The mixture A₃B₂C in a two-dimensional trap, with Gaussian forces

Three bosons A of mass 3, two bosons B of mass 4 and one particle C of mass 1 move in ℝ², each with p²/2m + ½mx² (ħ = ω = 1). A pair at distance r has V = −2 exp(−r²/2.25) for AA, V = −exp(−r²/2.25) for AB, V = −exp(−r²/2.25) for AC, V = 0 for BB and V = 4 exp(−r²/2.25) for BC. E is the ground-state energy.

Bounds, including those on the pairs' levels, are rounded outwards (lower ones down, upper ones up). The gap and its percentage come from the printed numbers.

The total mass is 9 + 8 + 1 = 18. Post's identity makes H − 1 a sum of pair terms ½wp² + ½kr² + V, with k = mm′/18 and w = (m + m′)²/(18mm′). Bazley's projection certifies their levels.
pair | number | k | w | √(wk) | first order | level ≥
AA | 3 | 1/2 | 2/9 | 0.3333 | 0.3333 − 1.5429 | −1.3263
AB | 6 | 2/3 | 49/216 | 0.3889 | 0.3889 − 0.7941 | −0.4329
AC | 3 | 1/6 | 8/27 | 0.2222 | 0.2222 − 0.6279 | −0.4948
BB | 1 | 8/9 | 2/9 | 0.4444 | 0.4444 + 0 | 0.4444
BC | 2 | 2/9 | 25/72 | 0.2778 | 0.2778 + 2.5714 | 1.2511
So E ≥ 1 − 3 × 1.3263 − 6 × 0.4329 − 3 × 0.4948 + 0.4444 + 2 × 1.2511 = −4.1141.

The internal kinetic energy of A₃ and B₂ can be reshared, since any normalized mix of pᵢ − P/N, pⱼ − P′/N′ and two species' relative momentum is conjugate to r, with P and P′ their total momenta. A share s from N bosons of total mass M gives like pairs w = 4s/M, and n unlike pairs √w = Σ√(s(N − 1)²/Mn) + √((M + M′)²/18MM′n). A gives 0.619 (was 1/2) to AA, 0.302 (was 4/9) to AB and 0.079 (was 1/18) to AC; B gives 0.659 (was 1/2) to AB, 0.3 (was 4/9) to BB and 0.041 (was 1/18) to BC (0.41 s to optimize).
pair | w, rounded down | √(wk) | first order | level ≥
AA | 0.619 × 4/9 ≥ 0.27511 | 0.3709 | 0.3709 − 1.5041 | −1.2550
AB | [√(0.302 × 2/27) + √(0.659 × 1/48) + √(289/7776)]² ≥ 0.21116 | 0.3752 | 0.3752 − 0.7999 | −0.4520
AC | [√(0.079 × 4/27) + √(50/243)]² ≥ 0.31561 | 0.2294 | 0.2294 − 0.6205 | −0.4803
BB | 0.3 × 1/2 ≥ 0.15000 | 0.3651 | 0.3651 + 0 | 0.3651
BC | [√(0.041 × 1/16) + √(9/32)]² ≥ 0.33750 | 0.2739 | 0.2739 + 2.5844 | 1.2471
Now E ≥ 1 − 3 × 1.2550 − 6 × 0.4520 − 3 × 0.4803 + 0.3651 + 2 × 1.2471 = −4.0586.

From above take exp(−½Σar²), with a = 0.96 for AA, 0.92 for AB, 0.25 for AC, 0.98 for BB and −0.16 for BC. A pair has ⟨r²⟩ = R and ⟨exp(−r²/2.25)⟩ = (1 + R/2.25)^(−1), where R is its resistance in a network of conductances a. Modes within A have stiffness 3 × 0.96 + 2 × 0.92 + 1 × 0.25 = 4.97 and within B have stiffness 3 × 0.92 + 2 × 0.98 − 1 × 0.16 = 4.56. Energies are rounded up.
pair | R | (1/2)a(1/m + 1/m′) | (1/2)kR | ⟨V⟩ | all such pairs
AA | 2/4.97 ≈ 0.40241 | 0.3200 | 0.1007 | −1.6965 | −3.8274
AB | (2/3)/4.97 + (1/2)/4.56 + 1/4.962 ≈ 0.4453 | 0.2684 | 0.1485 | −0.8347 | −2.5068
AC | (2/3)/4.97 + 1/0.41031 ≈ 2.5713 | 0.1667 | 0.2143 | −0.4666 | −0.2568
BB | 2/4.56 ≈ 0.4386 | 0.2450 | 0.1950 | 0 | 0.4400
BC | (1/2)/4.56 + 1/0.340287 ≈ 3.04834 | −0.1000 | 0.3388 | 1.6987 | 3.8750
With the centre of mass, E ≤ −1.2760.

So −4.0586 ≤ E ≤ −1.2760. The gap 2.7826 is 19% of the trial state's Σ|⟨V⟩| = 14.9, and resharing gained little. Gaussians of the unrounded widths overshoot the reshared levels by totals of 0.0031 for AA, 0.0173 for AB, 0.8681 for AC, 0.0009 for BB and 1.6915 for BC, leaving 0.2017 for the trial state's extra kinetic energy and rounding. Attraction wins, as E is below the free 6. Without the trap this state has internal energy −4.984 or less, so some of the atoms bind by themselves.

Changing only AB gives:
V for AB | A's share to AB | Post | reshared | upper
exp(−r²/2.25) | 0.056 | 5.293 | 5.647 | 8.034
−0.5 exp(−r²/2.25) | 0.246 | −1.613 | −1.533 | 1.200
−2 exp(−r²/2.25) | 0.395 | −9.263 | −9.211 | −6.366